Weighted Anderson clusters for a spin-(½, ½, ½, 5/2) Heisenberg strip with four sites, one triangle, one square and one pendant spin per cell

Each cell n ∈ ℤ has spins aₙ, bₙ, cₙ and dₙ of lengths ½, ½, ½ and 5/2 (ħ = 1), and

H = Σₙ [aₙ·bₙ + aₙ·cₙ + cₙ·aₙ₊₁ + aₙ·aₙ₊₁ + 0.5 bₙ·bₙ₊₁ + cₙ·dₙ].

Bound the ground-state energy per cell, e, by sharing each coupling among its copies in a finite cluster, equally and then optimally.

Gaps come from the printed, rounded bounds.

If the translates of K add up to H, then e is at least K's lowest level. All bounds are verified and rounded outwards. On the consecutive sites a₁, b₁, c₁, d₁, a₂, b₂, c₂ (written a₁…c₂), equal shares give

K = (1/2) (a₁·b₁ + a₂·b₂ + a₁·c₁ + a₂·c₂ + b₁·b₂) + c₁·a₂ + a₁·a₂ + c₁·d₁.

The lowest sectors of K begin at −2.530 for total spin ½ (6 multiplets), −3.1672 for 3/2 (15), −3.119 for 5/2 (20) and −2.562 for 7/2 (15). So e ≥ −3.168.

The lowest multiplet has ⟨a₁·b₁⟩ = −0.41 and ⟨a₂·b₂⟩ = −0.33; ⟨a₁·c₁⟩ = 0.12 and ⟨a₂·c₂⟩ = −0.29. To first order, moving part of a positive coupling to a copy with a higher mean raises the level. Optimizing and rounding gives

K = 0.25 a₁·b₁ + 0.75 a₂·b₂ + a₁·c₁ + c₁·a₂ + a₁·a₂ + 0.5 b₁·b₂ + c₁·d₁.

The lowest sectors of K begin at −2.480 for total spin ½, −3.065 for 3/2, −3.065 for 5/2 and −2.705 for 7/2. So e ≥ −3.065. These shares leave c₂ out altogether. This cluster's −3.064 in the table below uses the shares before rounding.

Matrix-product states of bond dimension χ give e ≤ −2.643 (χ = 2), −2.724 (χ = 4), −2.820 (χ = 8), −2.821 (χ = 16) and −2.822 (χ = 32 to 48). For 9 of the 12 clusters tried, picked by their results, the table has the lower bound with equal shares, that level's total spin, and the bound with optimized shares. A gap is the distance to −2.822 as a fraction of |e| ≈ 2.822.

cluster | spins | states | equal shares | total spin | gap | optimized | gap | time
a₁…b₂ | 6 | 192 | −3.064 | 2 | 8.6% | −3.064 | 8.6% | 0.02 s
a₁…c₂ | 7 | 384 | −3.168 | 3/2 | 12% | −3.064 | 8.6% | 0.06 s
a₁…d₂ | 8 | 2304 | −3.139 | 4 | 11% | −3.063 | 8.5% | 0.2 s
b₁…a₃ | 8 | 2304 | −3.123 | 4 | 11% | −3.066 | 8.6% | 0.1 s
c₁…b₃ | 8 | 2304 | −3.139 | 4 | 11% | −3.063 | 8.5% | 0.2 s
d₁…c₃ | 8 | 2304 | −3.168 | degenerate | 12% | −3.064 | 8.6% | 0.2 s
a₁…a₃ | 9 | 4608 | −2.959 | 9/2 | 4.9% | −2.921 | 3.5% | 0.4 s
a₁…b₃ | 10 | 9216 | −2.927 | 4 | 3.7% | −2.875 | 1.9% | 1 s
a₁…c₃ | 11 | 18432 | −3.006 | ½ | 6.5% | −2.875 | 1.9% | 4 s

So −2.875 ≤ e ≤ −2.822. The lower bound comes from the row a₁…c₃, whose shares are listed below.

On a₁…c₃, the rounded shares below, listed from left to right, prove e ≥ −2.875. At the optimum, some state of the lowest level gives all copies of a term one mean. The means are uncertified.

term | copies' means at equal shares | new shares | common mean at the optimum | trial state
aₙ·bₙ | −0.54, −0.40, −0.41 | 0.05, 0.9, 0.05 | −0.506 | −0.554
aₙ·cₙ | 0.02, 0.08, −0.41 | 0.4, 0.59, 0.01 | −0.080 | −0.088
cₙ·aₙ₊₁ | −0.13, −0.20 | 0.61, 0.39 | −0.082 | −0.088
aₙ·aₙ₊₁ | −0.42, −0.32 | 0.5, 0.5 | −0.318 | −0.247
bₙ·bₙ₊₁ | −0.40, −0.38 | 0.25, 0.25 | −0.333 | −0.255
cₙ·dₙ | −1.73, −1.72 | 0.51, 0.49 | −1.722 | −1.719

With coupling J on aₙ·bₙ, aₙ·cₙ, cₙ·aₙ₊₁, aₙ·aₙ₊₁ and cₙ·dₙ, the cluster a₁…c₂ has these rounded best shares. The upper bounds use χ ≤ 16.

J | equal-share bound | shares of aₙ·bₙ | aₙ·cₙ | e ≥ | e ≤
0.25 | −1.045 | 0, 0.25 | 0.25, 0 | −1.020 | −0.833
0.5 | −1.740 | 0.25, 0.25 | 0.5, 0 | −1.689 | −1.484
1.5 | −4.618 | 0.5, 1 | 1.5, 0 | −4.459 | −4.173
2 | −6.079 | 0.75, 1.25 | 2, 0 | −5.860 | −5.529